A four-state model of the occupation of 3σu in difluorine, bounded by hand

Difluorine, F₂, has a bond of 1.40 Å along z. Take the Coulomb Hamiltonian Ĥ of 10 electrons (8 more are frozen) in 8 orbitals: 1πu⁴ 3σg² 1πg⁴ of Hartree–Fock (RHF) in cc-pVTZ, and the span of their 3 most occupied MP2 natural virtuals. A is the occupation of 3σu, the number of electrons in that orbital.

Keep only the RHF determinant Φ and the normalized parts 3σg² → 3σu² of ĤΦ, 3σg 1πg → 3σu 2πu of ĤΦ and 1πg² → 2πu² of ĤΦ. In that order, rounding defines a finite model. With rows separated by semicolons, the energy above Φ's, in 0.01 Eh, is
H = [0, 27, 37, 23; 27, 114, 35, 0; 37, 35, 266, 43; 23, 0, 43, 354],
and A = 0.1B, with
B = [0, 0, 0, 0; 0, 20, 0, 0; 0, 0, 10, 0; 0, 0, 0, 0].
Enclose ⟨B⟩ in the lowest eigenvector ψ of H, whose eigenvalue is E₀. Bounds are rounded outwards.

The bounds on s² and 2sΔ, and the second proof's energy U, are rounded up before they are used. Widths and the percentage come from the printed numbers.

Without its first row and column, H has Gershgorin discs that start at 114 − 35 = 79, 266 − 35 − 43 = 188 and 354 − 43 = 311. By interlacing, its second eigenvalue is at least β = 79. The discs of B give 0 ≤ B ≤ 20. A trial vector with mean energy U and variance σ² is within an angle of ψ whose sine s obeys s² ≤ σ²/(σ² + (β − U)²). If B has mean b and variance Δ² in it, splitting ψ along and across it gives b − 2sΔ − s²(b − 0) ≤ ⟨B⟩ ≤ b + 2sΔ + s²(20 − b).

Φ itself has U = b = 0, σ² = 27² + 37² + 23² = 2627 and Δ² = 0. So s² ≤ 2627/(2627 + 79²) ≈ 0.297, 2sΔ ≤ 0, and ⟨B⟩ lies in [0.0, 6.0].

First-order perturbation theory gives (1, −27/114, −37/266, −23/354), and 20 times that rounds to v = (20, −5, −3, −1). Then v·v = 435, Hv = (−269, −135, −276, −23) and Bv = (0, −100, −30, 0), so U = −3854/435 ≈ −8.8598, σ² = 167291/435 − U² ≈ 306.08, b = 590/435 ≈ 1.356 and Δ² = 10900/435 − b² ≈ 23.22. So s² ≤ 306.08/(306.08 + 87.86²) ≈ 0.0382, 2sΔ ≤ 1.89, and ⟨B⟩ lies in [−0.6, 4.0].

Correcting each entry but the first by its residual over H_ii − U gives (20, −5 + 179.3/122.9, −3 + 302.6/274.9, −1 + 31.9/362.9), and 5 times that rounds to v = (100, −18, −9, −5). Then v·v = 10430, Hv = (−934, 333, 461, 143) and Bv = (0, −360, −90, 0), so U = −104258/10430 ≈ −9.9960, σ² = 1216215/10430 − U² ≈ 16.688, b = 7290/10430 ≈ 0.699 and Δ² = 137700/10430 − b² ≈ 12.71. So s² ≤ 16.688/(16.688 + 88.996²) ≈ 0.00211, 2sΔ ≤ 0.328, and ⟨B⟩ lies in [0.36, 1.07].

A second proof needs no gap. If H + λB − L is positive, its mean in ψ gives λ⟨B⟩ ≥ L − E₀ ≥ L − U, with U = −9.995 from the last v. Each L is just under the lowest eigenvalue of H + λB, found numerically, at the best of 12 round λ of each sign. For λ = 1 and L = −9.363 that matrix is [9.363, 27, 37, 23; 27, 143.363, 35, 0; 37, 35, 285.363, 43; 23, 0, 43, 363.363]. Eliminating from the last row up, exactly but shown rounded, leaves [7.9072, 27, 34.2782; 27, 143.363, 35; 34.2782, 35, 280.2744], then [3.7149, 22.7194; 22.7194, 138.9923], and finally 3.7149 − 22.7194²/138.9923 ≈ 0.001. All pivots are positive, so ⟨B⟩ ≥ (−9.363 + 9.995)/1 = 0.632.

For λ = −0.5 and L = −10.471 that matrix is [10.471, 27, 37, 23; 27, 114.471, 35, 0; 37, 35, 271.471, 43; 23, 0, 43, 364.471]. Eliminating from the last row up, exactly but shown rounded, leaves [9.0196, 27, 34.2865; 27, 114.471, 35; 34.2865, 35, 266.3979], then [4.6068, 22.4954; 22.4954, 109.8726], and finally 4.6068 − 22.4954²/109.8726 ≈ 0.001. All pivots are positive, so ⟨B⟩ ≤ (−10.471 + 9.995)/(−0.5) = 0.952.

The second proof's interval is 2.2 times narrower than the first proof's best. Together they put ⟨B⟩ in [0.632, 0.952], and this model's ⟨A⟩ in [0.0632, 0.0952]. Diagonalization (uncertified) gives E₀ = −10.053, a second eigenvalue of 108.9 against β = 79, and ⟨B⟩ = 0.780, of whose size the width is 41%. With all ¹Ag states of these orbitals, ⟨A⟩ would be 0.09; the bounds cover neither the truncation nor the rounding.